Raising a lower bound with dressed operators: 6 electrons in 5 orbitals of aminocarbene with the three bonds at N in one plane

Aminocarbene (CH₃N, SMILES [CH]N), with the three bonds at N in one plane. Bond lengths in Å: C–N 1.29; N–H4 1.03. We keep 6 electrons in 5 localized RHF/def2-SVP orbitals, and freeze the other 10. Filled in the mean field: 1 = σ(N–H4), 2 = π(C–N), 3 = sp(C). Empty: 4 = π*(C–N), 5 = σ*(N–H4).

Let a_p and b_p remove an up and a down electron from orbital p, and E_pq = a_p†a_q + b_p†b_q. Then H = Σ h_pq E_pq + ½ Σ (pq|rs) (E_pq E_rs − δ_qr E_ps) is defined by these rounded integrals, with h_pq = h_qp and (pq|rs) = (qp|rs) = (rs|pq). Any others are set to zero. That can drop small repulsion integrals. With that and the rounding, this H is only a model of the active space. Energies are in millihartree.
h11 = −3099, h22 = −2707, h33 = −2178, h44 = −2183, h55 = −2035, h13 = 87, h15 = −361, h24 = 172, h35 = 29
(11|11) = 773, (11|22) = 508, (11|33) = 251, (11|44) = 353, (11|55) = 678, (22|22) = 570, (22|33) = 338, (22|44) = 444, (22|55) = 469, (33|33) = 622, (33|44) = 501, (33|55) = 248, (44|44) = 558, (44|55) = 335, (55|55) = 660
(12|12) = 38, (13|13) = 3, (14|14) = 13, (15|15) = 167, (23|23) = 10, (24|24) = 102, (25|25) = 19, (34|34) = 60, (35|35) = 10, (45|45) = 8
(11|13) = 3, (11|15) = 60, (11|24) = −123, (11|35) = −36, (22|13) = −13, (22|15) = 121, (22|24) = −94, (22|35) = −9, (33|13) = −9, (33|15) = 39, (33|24) = 84, (33|35) = 46, (44|13) = −12, (44|15) = 73, (44|24) = 50, (44|35) = 23, (55|13) = 5, (55|15) = 20, (55|24) = −107, (55|35) = −36
(12|14) = −22, (12|23) = −3, (12|25) = 22, (12|34) = 4, (12|45) = −15, (13|15) = −15, (14|25) = −13, (14|34) = −4, (14|45) = 9, (15|24) = −46, (15|35) = 7, (23|25) = −2, (23|34) = 23, (23|45) = 3, (24|35) = 18, (25|34) = 3, (25|45) = −12, (34|45) = 3

E₀ is the lowest energy of this finite-basis H for 6 electrons with total spin 0. ⟨H⟩ is linear in the moments γ_pq = ⟨E_pq⟩ and Γ(pq|rs) = ⟨E_pq E_rs⟩ − δ_qr γ_ps, the spin-free one- and two-electron reduced density matrices (RDMs). As H is real, we can take the state to be real, with γ_pq = γ_qp and Γ(pq|rs) = Γ(rs|pq) = Γ(qp|sr). Minimizing ⟨H⟩ over all values of the moments that meet a chosen set of necessary conditions is a semidefinite program, and gives a lower bound (the variational 2-RDM method, or bootstrap).

Our operators are the excitations E_pq, the triplet excitations M_pq = √6 b_p†a_q, the singlet pairs S_pq = b_q a_p + b_p a_q, the triplet pairs T_pq = √6 a_q a_p, the hole pairs S† and T†, and c_p = √2 a_p and c†. The square roots only clear fractions. Averaging a state over all directions of its spin leaves γ and Γ unchanged, so we always do so, for trial states too. Then γ and Γ determine the averages of our operators' products, through ⟨a_p†a_q⟩ = γ_pq/2, ⟨a_p†b_r†b_s a_q⟩ = [2Γ(pq|rs) + Γ(ps|rq)]/6 and ⟨a_p†a_r†a_s a_q⟩ = [Γ(pq|rs) − Γ(ps|rq)]/6, and the same with a and b exchanged.

The N-representability conditions that we impose are:
- Sum rules, two for the number of electrons and one for the total spin: Σ γ_pp = 6, Σ_r Γ(pq|rr) = 5γ_pq and Σ_r Γ(pr|rq) = −γ_pq.
- The square O†O has ⟨O†O⟩ ≥ 0 for every real combination O of the operators in a chosen basis, so that their moment matrix ⟨A†B⟩ is positive semidefinite. It has a block for each type of operator, and the constant 1 counts as type E. Complete blocks give the P (S, T), Q (S†, T†) and G (E, M) conditions.

For a cubic operator O, the three-body terms cancel in the anticommutator {O†, O} = O†O + OO†, which we take as its square. So ⟨{O†, O}⟩ ≥ 0 is one more condition on the same moments (Erdahl). Cubic operators in the basis get blocks of their own, with entries ⟨{A†, B}⟩. The blocks Ec and Ma hold the products E_pq c_r (spin 1/2) and M_pq a_r (spin 3/2), and if complete they give the T2 condition. Sc and Ta hold S_pq c_r (spin 1/2) and T_pq a_r (spin 3/2), and give T1. Not all are independent, as S_pq c_r + S_qr c_p + S_rp c_q = 0.

This H is small enough to diagonalize, so we do that first. To make a trial state, we take the main kets of the exact lowest state, and optimize and round their amplitudes. This trial state, which we don't normalize, gives an upper bound. In its kets, pq creates the singlet pair a_p†b_q† + a_q†b_p†, and pp creates a_p†b_p†.
ψ = 1000|11 22 33⟩ − 103|11 33 44⟩ − 101|11 22 44⟩ − 87|22 33 55⟩ + 32|11 24 33⟩ − 20|11 24 35⟩ − 14|12 33 45⟩ + 14|15 24 33⟩ − 12|11 22 35⟩ − 10|11 33 55⟩ + 10|33 44 55⟩ + 9|13 22 55⟩ + 9|22 44 55⟩ − 5|11 22 55⟩ − 5|11 25 34⟩ − 5|15 33 44⟩ − 5|22 33 44⟩ + 4|11 35 44⟩ + 4|15 22 44⟩ + 2|13 24 55⟩
Its energy is U ≈ −9753.802, and its correlation energy, counted from its first ket, is 37. The orbitals hold 1.98, 1.97, 1.98, 0.05 and 0.02 electrons. By the gap we mean U minus the lower bound, and by a gain or loss a rise or fall of the lower bound. We also use E₀ to judge our progress and decide when to stop.

We start with every linear and quadratic operator in the basis. The bound is then −9756.097.

The solver's cost grows with the size of the moment matrix, so here we add dressed operators: fixed combinations of up to 4 terms, each of which takes only one row. To find candidates, we take the matrix that each cubic block would have if it were complete, as 1 − θ times its value at the minimizer plus θ times its value in ψ. We search it for small submatrices with a negative eigenvalue, and round the lowest eigenvectors of the most promising. There are three ways to use each: imposing only its own square, adding it to the basis as one operator, so that it can mix with the others in its block, and adding each of its terms separately. Each way includes the one before. At each step we try each candidate as one operator, and keep the one that gains most. Afterwards we compare the three ways for the winner and a random sample of the others. Choices are made before rounding, and ties or very near ties are broken arbitrarily. Gains, losses and computed bounds follow from the rounded gaps, so a very small gain or loss shows as zero. Moments, matrix entries, weights and other diagnostics are each rounded from unrounded values, so they can disagree in the last digits, or show as zero when small. Numbers are computed in floating point unless they are called proved. Proved bounds are rounded outwards, and the windows between them come from the printed numbers, as do percentages. By the minimizer we mean the optimal moments, taken near their analytic centre if they aren't unique.

The dual solution is a certificate: it writes ⟨H⟩ as the bound plus nonnegative terms, such as weighted squares. A term's slack is its value in ψ, so the slacks add up to the gap and show where the bound, or ψ, falls short. In a tight certificate, an operator's square can therefore have a large weight only if the operator nearly annihilates ψ. A certificate's split into squares isn't unique, so squares that we quote in different places can come from different splits. If a square averages to −v at the minimizer, forcing it up to zero should raise the bound by about kv²/2, where k is its stiffness. A new operator often gains more than that, since it allows other squares too. One extra solve gives the stiffness of every square: 1/k = gᵀ(∇²Φ)⁻¹g, where g is the gradient of that average with respect to the independent moments, and Φ = −μ Σ log det is the interior-point solver's barrier, summed over the blocks and scalar inequalities, at the central path's point with μ = gap/200.

Step 1. The gap is 2.295. We try 13 candidates, and show 5.
Slack in each block or other part of the certificate, leaving out any that rounds to zero: E 1.27, M 0.28, S 0.13, S† 0.20, T† 0.42.
The minimizer has γ44 = 0.054 (0.046 in ψ). For A = S44c3, B = S24c3 and C = S22c3,
⟨{A†, A}⟩ = 8 − 4γ33 − 8γ44 + 4Γ(33|44) + 4Γ(44|44) = 0.070
⟨{A†, B}⟩ = −4γ24 + 2Γ(24|33) + 4Γ(24|44) = −0.038, ⟨{B†, B}⟩ = 4 − 2γ22 − 2γ33 − 2γ44 + Γ(22|33) + 2Γ(22|44) + 2Γ(24|42) + Γ(33|44) = 0.03
⟨{A†, C}⟩ = 4Γ(24|24) = −0.83, ⟨{B†, C}⟩ = −4γ24 + 4Γ(22|24) + 2Γ(24|33) = 0.26, ⟨{C†, C}⟩ = 8 − 8γ22 − 4γ33 + 4Γ(22|22) + 4Γ(22|33) = 7.77
So O = A + 0.2B + 0.1C has ⟨{O†, O}⟩ = −0.022, against 0.0016 in ψ.
θ | O | ⟨{O†, O}⟩ | in ψ | k | kv²/2 | gain from its square | as one operator | as separate terms
0 | E41c5 − 0.2 E52c5 | −0.0057 | 0.0036 | 3000 | 0.049 | 0.031 | 0.031 | 0.035
0.7 | E25c1 + 0.3 E41c5 − 0.01 E43c1 + 0.01 E52c1 | −0.0059 | 0.00042 | 19000 | 0.33 | 0.230 | 0.230 | 0.276
0.7 | E25c1 + 0.01 E52c1 | −0.0041 | 0.00064 | 20000 | 0.17 | 0.134 | 0.134 | 0.138
0 | S44c3 + 0.2 S24c3 + 0.1 S22c3 | −0.022 | 0.0016 | 2200 | 0.53 | 0.454 | 0.454 | 0.502
0.7 | S44c3 + 0.2 S24c3 + 0.2 S24c5 + 0.1 S22c3 | −0.024 | 0.0011 | 1900 | 0.55 | 0.480 | 0.480 | 0.521
We keep S44c3 + 0.2 S24c3 + 0.2 S24c5 + 0.1 S22c3. To see why S44c3 and S22c3 go together, note that S44c3|11 33 44⟩ = S22c3|11 22 33⟩. These kets have amplitudes −103 and 1000 in ψ, so they cancel in S44c3 + 0.1 S22c3. Its square averages to 0.0026 in ψ, against 0.085 for S44c3 alone.

Step 2. The gap is 1.815. We try 12 candidates, and show 5.
Terms with most slack, taking at most one from each block: the square of E45 − 0.76 E21 + 0.44 E12 − 0.4 E25 + … with weight 41 has 0.50; the square of T15† + 0.52 T24† + 0.04 T35† + 0.03 T13† with weight 105 has 0.31.
The minimizer has Γ(44|55) = 0.020 (0.004 in ψ) and Γ(22|44) = 0.050 (0.045 in ψ). For A = M22a4, B = M54a5, C = M21a5 and D = M12a5,
⟨{A†, A}⟩ = 3γ22 − 3Γ(22|22) − Γ(22|44) − 2Γ(24|42) = 0.0022
⟨{A†, B}⟩ = Γ(22|55) + 2Γ(25|52) = −0.0075, ⟨{B†, B}⟩ = 3γ55 − Γ(44|55) − 2Γ(45|54) − 3Γ(55|55) = 0.003
⟨{A†, C}⟩ = Γ(12|54) − Γ(14|52) = 0, ⟨{B†, C}⟩ = −Γ(12|54) − 2Γ(14|52) = −0.004, ⟨{C†, C}⟩ = 3γ22 − 2Γ(11|22) + Γ(11|55) − Γ(12|21) − Γ(15|51) − 2Γ(22|55) − Γ(25|52) = 0.008
⟨{A†, D}⟩ = −2Γ(12|45) − Γ(15|42) = −0.023, ⟨{B†, D}⟩ = −Γ(12|45) − 2Γ(15|42) = 0.011, ⟨{C†, D}⟩ = −3Γ(12|12) = −0.015, ⟨{D†, D}⟩ = 3γ11 − 2Γ(11|22) − 2Γ(11|55) − Γ(12|21) − Γ(15|51) + Γ(22|55) − Γ(25|52) = 0.12
So O = A + 0.7B + 0.4C + 0.2D has ⟨{O†, O}⟩ = −0.012, against 0.0033 in ψ.
θ | O | ⟨{O†, O}⟩ | in ψ | k | kv²/2 | gain from its square | as one operator | as separate terms
0.7 | E25c1 − 0.1 E45c1 − 0.01 E43c1 + 0.01 E52c1 | −0.0040 | 0.00023 | 21000 | 0.17 | 0.149 | 0.149 | 0.151
0.7 | E25c1 − 0.01 E43c1 + 0.01 E52c1 | −0.0036 | 0.00027 | 23000 | 0.15 | 0.132 | 0.132 | 0.133
0 | M22a4 + 0.7 M54a5 + 0.4 M21a5 + 0.2 M12a5 | −0.012 | 0.0033 | 2800 | 0.20 | 0.174 | 0.174 | 0.236
0.7 | S25c1 − 0.5 S45c1 − 0.1 S34c1 + 0.1 S55c2 | −0.0084 | 0.00057 | 3500 | 0.12 | 0.127 | 0.127 | 0.137
0.7 | S25c1 − 0.1 S34c1 + 0.02 S23c1 | −0.0058 | 0.00059 | 6300 | 0.11 | 0.106 | 0.106 | 0.108
We keep M22a4 + 0.7 M54a5 + 0.4 M21a5 + 0.2 M12a5. Since M12a5 puts an electron into the nearly full σ(N–H4), and its adjoint puts an electron into the nearly full π(C–N), both nearly annihilate ψ, and its square averages to only 0.11 there.

Step 3. The gap is 1.641. We try 12 candidates, and show 4.
For A = E25c1, B = E32c1 and C = E34c1,
⟨{A†, A}⟩ = 2γ22 − Γ(11|22) + Γ(11|55) + 2Γ(25|52) = 0.0004
⟨{A†, B}⟩ = 2Γ(23|25) = −0.0057, ⟨{B†, B}⟩ = 2γ33 + Γ(11|22) − Γ(11|33) + 2Γ(23|32) = 0.05
⟨{A†, C}⟩ = 2Γ(25|43) = −0.0066, ⟨{B†, C}⟩ = Γ(11|24) + 2Γ(23|34) = 0.000, ⟨{C†, C}⟩ = 2γ33 − Γ(11|33) + Γ(11|44) + 2Γ(34|43) = 0.06
So O = A + 0.1B + 0.1C has ⟨{O†, O}⟩ = −0.0010, against 0.0010 in ψ.
θ | O | ⟨{O†, O}⟩ | in ψ | k | kv²/2 | gain from its square | as one operator | as separate terms
0 | E25c1 + 0.1 E32c1 + 0.1 E34c1 | −0.0010 | 0.0010 | 17000 | 0.009 | 0.010 | 0.010 | 0.010
0 | M41a5 + 0.7 M21a5 + 0.5 M11a2 − 0.3 M31a2 | −0.013 | 0.0018 | 1300 | 0.11 | 0.113 | 0.115 | 0.145
0 | M11a5 − 0.5 M41a4 + 0.4 M21a4 − 0.3 M22a5 | −0.0054 | 0.0039 | 5800 | 0.085 | 0.067 | 0.067 | 0.087
0.7 | S55c1 − 0.1 S44c1 − 0.01 S11c3 | −0.0045 | 0.00038 | 6400 | 0.065 | 0.061 | 0.062 | 0.076
We keep M41a5 + 0.7 M21a5 + 0.5 M11a2 − 0.3 M31a2. Since M31a2 puts an electron into the nearly full sp(C), and its adjoint puts an electron into the nearly full σ(N–H4), both nearly annihilate ψ, and its square averages to only 0.063 there.

Step 4. The gap is 1.526. We try 11 candidates, and show 5.
The minimizer has γ55 = 0.0222 (0.0195 in ψ) and Γ(13|51) = 0.035 (0.026 in ψ; coefficient −30 in ⟨H⟩, counting every term with this moment). For A = S55c1 and B = S13c5,
⟨{A†, A}⟩ = 8 − 4γ11 − 8γ55 + 4Γ(11|55) + 4Γ(55|55) = −0.0014
⟨{A†, B}⟩ = 2γ35 − 2Γ(11|35) − 2Γ(13|51) − 2Γ(35|55) = −0.0055, ⟨{B†, B}⟩ = 4 − 2γ11 − 2γ33 − 2γ55 + 2Γ(11|33) + Γ(11|55) + 2Γ(13|31) + Γ(33|55) = 0.005
So O = A + 0.6B has ⟨{O†, O}⟩ = −0.0062, against 0.0030 in ψ.
θ | O | ⟨{O†, O}⟩ | in ψ | k | kv²/2 | gain from its square | as one operator | as separate terms
0 | M31a5 + 0.4 M51a5 − 0.2 M22a5 | −0.0074 | 0.0018 | 4700 | 0.13 | 0.113 | 0.113 | 0.125
0.7 | M31a5 − 0.3 M22a5 + 0.3 M51a5 + 0.1 M21a4 | −0.0078 | 0.0015 | 4700 | 0.14 | 0.134 | 0.134 | 0.137
0.7 | M31a5 + 0.3 M51a5 − 0.2 M22a5 | −0.0069 | 0.0015 | 5400 | 0.13 | 0.124 | 0.124 | 0.125
0 | S55c1 + 0.6 S13c5 | −0.0062 | 0.0030 | 2400 | 0.046 | 0.035 | 0.035 | 0.049
0.7 | S45c1 − 0.2 S55c2 + 0.03 S23c1 | −0.0056 | 0.00071 | 3400 | 0.053 | 0.037 | 0.037 | 0.043
We keep M31a5 − 0.3 M22a5 + 0.3 M51a5 + 0.1 M21a4.

Step 5. The gap is 1.392. We try 13 candidates, and show 6.
The minimizer has γ55 = 0.0215 (0.0195 in ψ). For A = S55c1, B = S45c2 and C = S44c1,
⟨{A†, A}⟩ = 8 − 4γ11 − 8γ55 + 4Γ(11|55) + 4Γ(55|55) = −0.0003
⟨{A†, B}⟩ = 2Γ(12|54) = −0.0010, ⟨{B†, B}⟩ = 4 − 2γ22 − 2γ44 − 2γ55 + Γ(22|44) + Γ(22|55) + 2Γ(44|55) + 2Γ(45|54) = 0.017
⟨{A†, C}⟩ = 4Γ(45|45) = 0.018, ⟨{B†, C}⟩ = 2Γ(12|45) = 0.035, ⟨{C†, C}⟩ = 8 − 4γ11 − 8γ44 + 4Γ(11|44) + 4Γ(44|44) = 0.21
So O = A + 0.3B − 0.1C has ⟨{O†, O}⟩ = −0.0030, against 0.0017 in ψ.
θ | O | ⟨{O†, O}⟩ | in ψ | k | kv²/2 | gain from its square | as one operator | as separate terms
0.7 | E25c1 − 0.01 E43c1 + 0.01 E52c1 | −0.0016 | 0.00027 | 19000 | 0.024 | 0.026 | 0.026 | 0.027
0.7 | E25c1 + 0.1 E12c5 + 0.1 E15c2 − 0.01 E43c1 | −0.0022 | 0.00033 | 18000 | 0.044 | 0.045 | 0.045 | 0.046
0 | M11a4 − 0.8 M21a5 − 0.8 M41a5 − 0.4 M12a5 | −0.014 | 0.0050 | 1100 | 0.11 | 0.111 | 0.150 | 0.223
0 | M11a4 − 0.7 M21a5 − 0.3 M12a5 | −0.0058 | 0.0038 | 2500 | 0.042 | 0.039 | 0.102 | 0.121
0 | S55c1 + 0.3 S45c2 − 0.1 S44c1 | −0.0030 | 0.0017 | 5600 | 0.025 | 0.024 | 0.026 | 0.034
0.7 | S25c1 − 0.7 S45c1 − 0.12 S34c1 + 0.1 S55c2 | −0.0052 | 0.00083 | 1700 | 0.023 | 0.026 | 0.026 | 0.036
We keep M11a4 − 0.8 M21a5 − 0.8 M41a5 − 0.4 M12a5.

Step 6. The gap is 1.242. We try 9 candidates, and show 5.
Terms with most slack: the square of E24 + 0.42 E44 + 0.41 E33 − 1.39 + … with weight 177 has 0.22; the square of T15† + 0.25 T24† + … with weight 91 has 0.18; the square of M21a5 + 0.95 M22a4 + 0.73 M41a5 + 0.66 M54a5 + … with weight 24 has 0.12.
The minimizer has Γ(44|55) = 0.019 (0.004 in ψ) and Γ(11|24) = 0.120 (0.112 in ψ; coefficient −246 in ⟨H⟩). For A = M41a5, B = M11a2, C = M21a5 and D = M31a2,
⟨{A†, A}⟩ = 3γ44 − 2Γ(11|44) + Γ(11|55) − Γ(14|41) − Γ(15|51) − 2Γ(44|55) − Γ(45|54) = 0.0008
⟨{A†, B}⟩ = −Γ(12|54) − 2Γ(14|52) = 0.0016, ⟨{B†, B}⟩ = 3γ11 − 3Γ(11|11) − Γ(11|22) − 2Γ(12|21) = 0.001
⟨{A†, C}⟩ = 3γ24 − 2Γ(11|24) − Γ(12|41) − 2Γ(24|55) − Γ(25|54) = −0.0033, ⟨{B†, C}⟩ = −3Γ(12|52) = 0.0029, ⟨{C†, C}⟩ = 3γ22 − 2Γ(11|22) + Γ(11|55) − Γ(12|21) − Γ(15|51) − 2Γ(22|55) − Γ(25|52) = 0.004
⟨{A†, D}⟩ = −Γ(23|45) − 2Γ(25|43) = 0.011, ⟨{B†, D}⟩ = 3γ13 − 3Γ(11|13) − Γ(12|23) − 2Γ(13|22) = −0.004, ⟨{C†, D}⟩ = −3Γ(23|25) = 0.004, ⟨{D†, D}⟩ = 3γ33 + Γ(11|22) − 2Γ(11|33) − Γ(12|21) − Γ(13|31) − 2Γ(22|33) − Γ(23|32) = 0.054
So O = A − 0.7B + 0.7C − 0.3D has ⟨{O†, O}⟩ = −0.012, against 0.0050 in ψ.
θ | O | ⟨{O†, O}⟩ | in ψ | k | kv²/2 | gain from its square | as one operator | as separate terms
0 | M41a5 − 0.7 M11a2 + 0.7 M21a5 − 0.3 M31a2 | −0.012 | 0.0050 | 840 | 0.060 | 0.037 | 0.079 | 0.093
0 | M41a5 + 0.5 M21a5 − 0.2 M31a2 | −0.0043 | 0.0012 | 6700 | 0.062 | 0.049 | 0.070 | 0.093
0.7 | M11a4 − 0.8 M21a5 − 0.3 M12a5 + 0.2 M31a4 | −0.0049 | 0.0015 | 2100 | 0.025 | 0.022 | 0.042 | 0.083
0 | M11a5 + 0.2 M21a4 | −0.0016 | 0.0010 | 23000 | 0.029 | 0.039 | 0.046 | 0.048
0 | S25c1 + 0.01 S23c1 | −0.0024 | 0.00088 | 6700 | 0.019 | 0.023 | 0.023 | 0.023
We keep M41a5 − 0.7 M11a2 + 0.7 M21a5 − 0.3 M31a2.

Step 7. The gap is 1.163. We try 12 candidates, and show 5.
The minimizer has Γ(44|55) = 0.018 (0.004 in ψ). For A = E41c5, B = E21c3 and C = E41c3,
⟨{A†, A}⟩ = 2γ44 + Γ(11|55) + 2Γ(14|41) − Γ(44|55) = 0.0004
⟨{A†, B}⟩ = −Γ(24|53) = −0.0055, ⟨{B†, B}⟩ = 2γ22 + Γ(11|33) + 2Γ(12|21) − Γ(22|33) = 0.06
⟨{A†, C}⟩ = Γ(11|35) − Γ(35|44) = −0.053, ⟨{B†, C}⟩ = 2γ24 + 2Γ(12|41) − Γ(24|33) = −0.12, ⟨{C†, C}⟩ = 2γ44 + Γ(11|33) + 2Γ(14|41) − Γ(33|44) = 3.88
So O = A + 0.1B + 0.02C has ⟨{O†, O}⟩ = −0.0011, against 0.0015 in ψ.
θ | O | ⟨{O†, O}⟩ | in ψ | k | kv²/2 | gain from its square | as one operator | as separate terms
0 | E41c5 + 0.1 E21c3 + 0.02 E41c3 | −0.0011 | 0.0015 | 2700 | 0.002 | 0.002 | 0.002 | 0.002
0 | M11a5 + 0.2 M21a4 | −0.0031 | 0.0010 | 19000 | 0.091 | 0.084 | 0.084 | 0.088
0 | M42a4 + 0.1 M51a4 | −0.0030 | 0.0013 | 4300 | 0.019 | 0.012 | 0.085 | 0.103
0 | M42a4 − 0.3 M31a2 − 0.2 M21a3 + 0.1 M51a4 | −0.0044 | 0.0015 | 3800 | 0.037 | 0.023 | 0.029 | 0.250
0 | S44c3 + 0.7 S24c3 − 0.1 S55c3 + 0.08 S22c3 | −0.0045 | 0.0030 | 2300 | 0.023 | 0.019 | 0.041 | 0.050
We keep M42a4 + 0.1 M51a4.

Step 8. The gap is 1.078. We try 15 candidates, and show 5.
The minimizer has Γ(25|43) = 0.0006 (−0.0021 in ψ; coefficient 6 in ⟨H⟩). For A = E25c1, B = E34c1, C = E43c1 and D = E52c1,
⟨{A†, A}⟩ = 2γ22 − Γ(11|22) + Γ(11|55) + 2Γ(25|52) = −0.0005
⟨{A†, B}⟩ = 2Γ(25|43) = 0.0012, ⟨{B†, B}⟩ = 2γ33 − Γ(11|33) + Γ(11|44) + 2Γ(34|43) = 0.059
⟨{A†, C}⟩ = 2Γ(25|34) = 0.036, ⟨{B†, C}⟩ = 2Γ(34|34) = −0.39, ⟨{C†, C}⟩ = 2γ44 + Γ(11|33) − Γ(11|44) + 2Γ(34|43) = 3.88
⟨{A†, D}⟩ = 2Γ(25|25) = −0.035, ⟨{B†, D}⟩ = 2Γ(25|34) = 0.04, ⟨{C†, D}⟩ = 2Γ(25|43) = 0.00, ⟨{D†, D}⟩ = 2γ55 + Γ(11|22) − Γ(11|55) + 2Γ(25|52) = 3.91
So O = A − 0.2B − 0.03C + 0.01D has ⟨{O†, O}⟩ = −0.0024, against 0.0015 in ψ.
θ | O | ⟨{O†, O}⟩ | in ψ | k | kv²/2 | gain from its square | as one operator | as separate terms
0 | E25c1 − 0.2 E34c1 − 0.03 E43c1 + 0.01 E52c1 | −0.0024 | 0.0015 | 15000 | 0.043 | 0.041 | 0.041 | 0.044
0 | E25c1 − 0.2 E34c1 − 0.03 E43c1 | −0.0020 | 0.0021 | 15000 | 0.030 | 0.030 | 0.030 | 0.031
0 | M41a5 + 0.6 M11a2 + 0.4 M21a5 | −0.0047 | 0.0026 | 8100 | 0.089 | 0.074 | 0.132 | 0.157
0 | M11a4 − 0.3 M12a5 + 0.3 M13a4 | −0.0061 | 0.0029 | 5500 | 0.10 | 0.067 | 0.096 | 0.145
0 | M41a5 + 0.7 M11a2 | −0.0032 | 0.0033 | 6900 | 0.035 | 0.043 | 0.109 | 0.109
We keep M41a5 + 0.6 M11a2 + 0.4 M21a5.

Step 9. The gap is 0.946. We try 14 candidates, and show 6.
Slack by part: E 0.34, M 0.08, S 0.01, S† 0.11, T† 0.09, Ma 0.29, Sc 0.03.
The minimizer has Γ(22|55) = 0.0319 (0.0345 in ψ) and γ55 = 0.0214 (0.0195 in ψ). For A = S25c1, B = S34c1 and C = S23c1,
⟨{A†, A}⟩ = 4 − 2γ11 − 2γ22 − 2γ55 + Γ(11|22) + Γ(11|55) + 2Γ(22|55) + 2Γ(25|52) = −0.0015
⟨{A†, B}⟩ = 2Γ(23|54) + 2Γ(24|53) = 0.002, ⟨{B†, B}⟩ = 4 − 2γ11 − 2γ33 − 2γ44 + Γ(11|33) + Γ(11|44) + 2Γ(33|44) + 2Γ(34|43) = 0.05
⟨{A†, C}⟩ = −2γ35 + Γ(11|35) + 2Γ(22|35) + 2Γ(23|52) = −0.053, ⟨{B†, C}⟩ = −2γ24 + Γ(11|24) + 2Γ(23|34) + 2Γ(24|33) = 0.12, ⟨{C†, C}⟩ = 4 − 2γ11 − 2γ22 − 2γ33 + Γ(11|22) + Γ(11|33) + 2Γ(22|33) + 2Γ(23|32) = 3.88
So O = A − 0.1B + 0.02C has ⟨{O†, O}⟩ = −0.0024, against 0.00059 in ψ.
θ | O | ⟨{O†, O}⟩ | in ψ | k | kv²/2 | gain from its square | as one operator | as separate terms
0 | E25c1 + 0.1 E25c3 − 0.01 E43c1 + 0.01 E52c1 | −0.0011 | 0.00068 | 26000 | 0.016 | 0.014 | 0.014 | 0.014
0 | M23a4 − 0.6 M22a3 + 0.09 M42a3 − 0.02 M51a3 | −0.0052 | 0.0026 | 4400 | 0.059 | 0.066 | 0.137 | 0.158
0.7 | M11a5 + 0.2 M21a4 + 0.1 M21a2 − 0.01 M51a3 | −0.0026 | 0.00020 | 33000 | 0.11 | 0.105 | 0.119 | 0.143
0 | S25c1 − 0.1 S34c1 + 0.02 S23c1 | −0.0024 | 0.00059 | 9700 | 0.028 | 0.026 | 0.026 | 0.031
0.7 | S25c1 + 0.1 S25c3 − 0.1 S34c1 + 0.02 S23c1 | −0.0025 | 0.00024 | 10000 | 0.031 | 0.031 | 0.031 | 0.039
0.7 | S25c1 − 0.1 S34c1 + 0.015 S23c1 | −0.0024 | 0.00049 | 10000 | 0.029 | 0.028 | 0.028 | 0.031
We keep M23a4 − 0.6 M22a3 + 0.09 M42a3 − 0.02 M51a3. Note that M23a4|11 33 44⟩ = M42a3|11 22 33⟩. These kets have amplitudes −103 and 1000 in ψ, so they cancel in M23a4 + 0.1 M42a3. Its square averages to 0.0029 in ψ, against 0.065 for M23a4 alone.

Step 10. The gap is 0.809. We try 14 candidates, and show 6.
Terms with most slack: the square of E24 − 0.96 E15 + 0.17 E35 − 0.16 + … with weight 153 has 0.12; the square of M21a5 + 0.79 M22a4 + 0.64 M41a5 − 0.59 M11a4 + … with weight 24 has 0.12.
The minimizer has γ55 = 0.0213 (0.0195 in ψ). For A = S55c1, B = S11c3 and C = S22c1,
⟨{A†, A}⟩ = 8 − 4γ11 − 8γ55 + 4Γ(11|55) + 4Γ(55|55) = 0.0004
⟨{A†, B}⟩ = −4Γ(15|35) = 0.10, ⟨{B†, B}⟩ = 8 − 8γ11 − 4γ33 + 4Γ(11|11) + 4Γ(11|33) = 7.84
⟨{A†, C}⟩ = 4Γ(25|25) = −0.08, ⟨{B†, C}⟩ = −4Γ(12|32) = 0, ⟨{C†, C}⟩ = 8 − 4γ11 − 8γ22 + 4Γ(11|22) + 4Γ(22|22) = 7.81
So O = A − 0.01B + 0.01C has ⟨{O†, O}⟩ = −0.0016, against 0.00045 in ψ.
θ | O | ⟨{O†, O}⟩ | in ψ | k | kv²/2 | gain from its square | as one operator | as separate terms
0 | M11a5 + 0.2 M21a4 | −0.00065 | 0.0010 | 37000 | 0.008 | 0.006 | 0.026 | 0.049
0 | M11a5 − 0.6 M33a5 + 0.2 M21a4 − 0.02 M51a3 | −0.0032 | 0.00062 | 4600 | 0.024 | 0.021 | 0.037 | 0.092
0.7 | M11a5 + 0.16 M21a4 − 0.01 M51a3 | −0.0014 | 0.00010 | 48000 | 0.047 | 0.040 | 0.070 | 0.086
0 | S55c1 − 0.01 S11c3 + 0.01 S22c1 | −0.0016 | 0.00045 | 10000 | 0.013 | 0.010 | 0.014 | 0.021
0.7 | S55c1 − 0.06 S44c1 − 0.01 S11c3 | −0.0013 | 0.00019 | 8000 | 0.007 | 0.005 | 0.005 | 0.008
0 | S44c2 + 0.1 S33c2 − 0.1 S55c2 | −0.0013 | 0.00063 | 3700 | 0.003 | 0.003 | 0.003 | 0.005
We keep M11a5 + 0.16 M21a4 − 0.01 M51a3.

With 10 dressed operators, the bound is −9754.541 and the gap is 0.739. We stop here to keep the program small. The operators' squares alone would leave a gap of 1.198, and their separate terms (23 operators) would leave 0.594.
For comparison, a greedy search with up to 10 plain operators, which also adds many operators at once and prunes them, picks these, with the gap after each: S25c1 → 1.910; M12a5, M21a5, M22a4 and M41a5 → 1.576; M31a2 → 1.461; M11a2 → 1.366; M31a4 → 1.303; M33a4 → 1.247; M42a4 → 1.192.

Completing every cubic block would leave a gap of 0.045.

The sum-of-squares certificate for the conditions that we chose, rounded to rational numbers and verified in exact arithmetic, proves E₀ ≥ −9754.542. These are some of its main squares:
weight | operator | slack
487 | E15 + 0.14 E22 − 0.1 E24 − 0.34 + … | 0.09
174 | E24 + 0.25 E35 + 0.21 E44 − 0.61 + … | 0.11
129 | S11† + 0.15 S22† + 0.12 S15† + 0.09 S55† + … | 0.004
101 | S33† + 0.18 S24† + 0.11 S44† − 0.1 S13† + … | 0.01
60 | S22† − 0.65 S24† − 0.16 S35† + 0.13 S15† + … | 0.04
39 | M15 − 0.41 M24 − 0.22 M44 − 0.17 M22 + … | 0.03
Note that S11†|22 33 55⟩ = S55†|11 22 33⟩. These kets have amplitudes −87 and 1000 in ψ, so they cancel in S11† + 0.087 S55†. Its square averages to 0.00016 in ψ, against 0.030 for S11† alone.

With the trial state, we have proved −9754.542 ≤ E₀ ≤ −9753.801, a window of 0.741, or 2.0% of ψ's correlation energy. Our earlier diagonalization gave E₀ ≈ −9753.828, so the lower bound is off by 0.714 and the upper by 0.027.